The equation of state of the attractive Hubbard model on a chain with triangles, hexagons and five sites per cell

Spin-½ electrons move on an infinite one-dimensional lattice with sites A, B, C, D and E in each cell. Each cell's bonds, with the far end's cell offset in brackets, are of four types:
  α: A–B, D–B(1)
  β: A–C, C–D
  γ: B–E, E–B(1)
  δ: E–E(1)
Coordination numbers are 2 for A, C and D, and 4 for B and E.

  H = −Σ_bonds t T_ij + Σ_sites U d_i,

with T_ij = Σ_σ (c†_iσ c_jσ + h.c.), n_i = n_i↑ + n_i↓ and d_i = n_i↑ n_i↓. Here t = 1 and U = −4. Let e(n) be the ground-state energy per site at n electrons per site. What do bounds on it prove about the chemical potential, the charge gap at n = 8/5 and phase separation?

Bounds are rounded outwards (lower ones down, upper ones up), and the lines' intercepts down. Percentages come from the printed numbers.

Lower bounds come from Anderson's argument. In a symmetry-averaged state equivalent terms have equal means, so one cell of H − μ Σ n_i has the same mean as any cluster operator h with the same total coefficient for each type of term. That mean is at least the lowest level of h over all particle numbers, or the sum of these if several clusters share h. The equivalent sites are A ~ D. The coefficients are optimized on the sites D0 E0 B1 E1 (I) and A0 B0 C0 E0 (II), and then on E0 A1 B1 C1 D1 E1 B2 E2, there with T_ij and S_i·S_j allowed on further pairs (S_i the spin at i), in 5 s a point. Sites are named by position, so B1 is site B of cell 1. Upper bounds are from matrix-product states of bond dimension up to 56. The gap between the two is given relative to the energy that the upper bound gains over uncorrelated sites, filled at random so as to minimize just the on-site terms.

At n = 8/5, with sites numbered from 1 as listed, the coefficients on four sites, at μ = −0.7, round to
  h on I = −0.82 T_13 − 2(T_23 + T_34)/2 − T_24 − 0.82 d_1 − 4.27 d_3 − 4(d_2 + d_4)/2 − 0.21 n_1 + 1.28 n_3 + 0.7(n_2 + n_4)/2.
  h on II = −1.18 T_12 − 2 T_13 − 7.18 d_1 + 0.27 d_2 − 4 d_3 + 1.61 n_1 − 0.58 n_2 + 0.7 n_3.
With 0, 1, 2, … electrons the lowest levels are about 0.00, −1.52, −4.13, −4.60, −5.661, −5.07, −5.659, −4.98, −5.55 on I; 0.00, −1.57, −5.97, −6.50, −7.460, −7.460, −7.460, −7.459, −7.450 on II. The proved minima give e ≥ [−5.6613 − 7.4605 − 0.7 × 8]/5 ≥ −3.745. A separate certificate, not shown, has less rounded coefficients, and its own minima over all particle numbers give −3.744.

The table's other lower bounds, including all those on 8 sites, come from separate certificates that are not shown. Unless stated otherwise, what follows uses the better lower bound in each row. Each certificate holds at every density, as a line of slope μ below e(n).
n | lower bound, 4 sites | lower bound, 8 sites | upper bound | uncorrelated sites | gap | the better bound's line
1/5 | −0.852 | −0.765 | −0.711 | −0.400 | 17% | −0.173 − 2.961n
2/5 | −1.551 | −1.345 | −1.283 | −0.800 | 13% | −0.19 − 2.888n
3/5 | −2.127 | −1.902 | −1.810 | −1.200 | 15% | −0.263 − 2.732n
4/5 | −2.661 | −2.433 | −2.325 | −1.600 | 15% | −0.517 − 2.396n
1 | −3.073 | −2.851 | −2.725 | −2.000 | 17% | −1.004 − 1.847n
6/5 | −3.397 | −3.180 | −3.064 | −2.400 | 17% | −1.268 − 1.594n
7/5 | −3.603 | −3.477 | −3.356 | −2.800 | 22% | −1.971 − 1.076n
8/5 | −3.744 | −3.672 | −3.620 | −3.200 | 12% | −2.223 − 0.906n
9/5 | −3.876 | −3.842 | −3.819 | −3.600 | 11% | −2.339 − 0.835n
Exactly, e(0) = 0 and e(2) = −4.

Since e is convex, its slopes on either side of n lie between those of any chords to a lower and a higher density. The best chords give:
  n = 1/5: μ ≥ (−0.765 − 0)/0.2 ≥ −3.83 and μ ≤ (−1.810 + 0.765)/0.4 ≤ −2.61
  n = 2/5: μ ≥ (−1.345 + 0.711)/0.2 ≥ −3.17 and μ ≤ (−2.325 + 1.345)/0.4 ≤ −2.45
  n = 3/5: μ ≥ (−1.902 + 0.711)/0.4 ≥ −2.98 and μ ≤ (−2.325 + 1.902)/0.2 ≤ −2.11
  n = 4/5: μ ≥ (−2.433 + 0.711)/0.6 ≥ −2.87 and μ ≤ (−3.064 + 2.433)/0.4 ≤ −1.57
  n = 1: μ ≥ (−2.851 + 1.810)/0.4 ≥ −2.61 and μ ≤ (−3.620 + 2.851)/0.6 ≤ −1.28
  n = 6/5: μ ≥ (−3.180 + 2.325)/0.4 ≥ −2.14 and μ ≤ (−3.620 + 3.180)/0.4 ≤ −1.10
  n = 7/5: μ ≥ (−3.477 + 2.725)/0.4 ≥ −1.88 and μ ≤ (−4 + 3.477)/0.6 ≤ −0.87
  n = 8/5: μ ≥ (−3.672 + 3.064)/0.4 ≥ −1.52 and μ ≤ (−4 + 3.672)/0.4 ≤ −0.82
  n = 9/5: μ ≥ (−3.842 + 3.620)/0.2 ≥ −1.11 and μ ≤ (−4 + 3.842)/0.2 ≤ −0.79
The charge gap at n = 8/5, the jump of the slope, is at most −0.82 + 1.52 = 0.7. Chords cannot show that it is positive.

If two densities coexist, e is linear between them. That rules out these pairs, and any that enclose them:
  0 and 2/5: mixed with weights 1/2 and 1/2, they have energy at least −0.673, but e(1/5) ≤ −0.711;
  1/5 and 1: mixed with weights 1/2 and 1/2, they have energy at least −1.808, but e(3/5) ≤ −1.810;
  2/5 and 6/5: mixed with weights 1/2 and 1/2, they have energy at least −2.263, but e(4/5) ≤ −2.325;
  3/5 and 7/5: mixed with weights 1/2 and 1/2, they have energy at least −2.690, but e(1) ≤ −2.725;
  4/5 and 8/5: mixed with weights 1/2 and 1/2, they have energy at least −3.053, but e(6/5) ≤ −3.064;
  1 and 9/5: mixed with weights 1/4 and 3/4, they have energy at least −3.595, but e(8/5) ≤ −3.620;
  6/5 and 2: mixed with weights 1/2 and 1/2, they have energy at least −3.590, but e(8/5) ≤ −3.620.

At a given μ the density minimizes e − μn. A line a + sn and a trial value Φ of e − μn then require a + (s − μ)n ≤ Φ.
  At μ = −2.5 the state with n = 4/5 reaches −0.325, so n ≥ (−0.325 + 0.190)/(−2.888 + 2.5) ≥ 0.34 and n ≤ (−0.325 + 1.004)/(−1.847 + 2.5) ≤ 1.04.
  At μ = −2.1 the state with n = 4/5 reaches −0.645, so n ≥ (−0.645 + 0.263)/(−2.732 + 2.1) ≥ 0.60 and n ≤ (−0.645 + 1.268)/(−1.594 + 2.1) ≤ 1.24.
  At μ = −1.7 the state with n = 1 reaches −1.025, so n ≥ (−1.025 + 0.263)/(−2.732 + 1.7) ≥ 0.73 and n ≤ (−1.025 + 2.223)/(−0.906 + 1.7) ≤ 1.51.
  At μ = −1.3 the state with n = 8/5 reaches −1.540, so n ≥ (−1.540 + 1.004)/(−1.847 + 1.3) ≥ 0.97 and n ≤ (−1.540 + 2.339)/(−0.835 + 1.3) ≤ 1.72.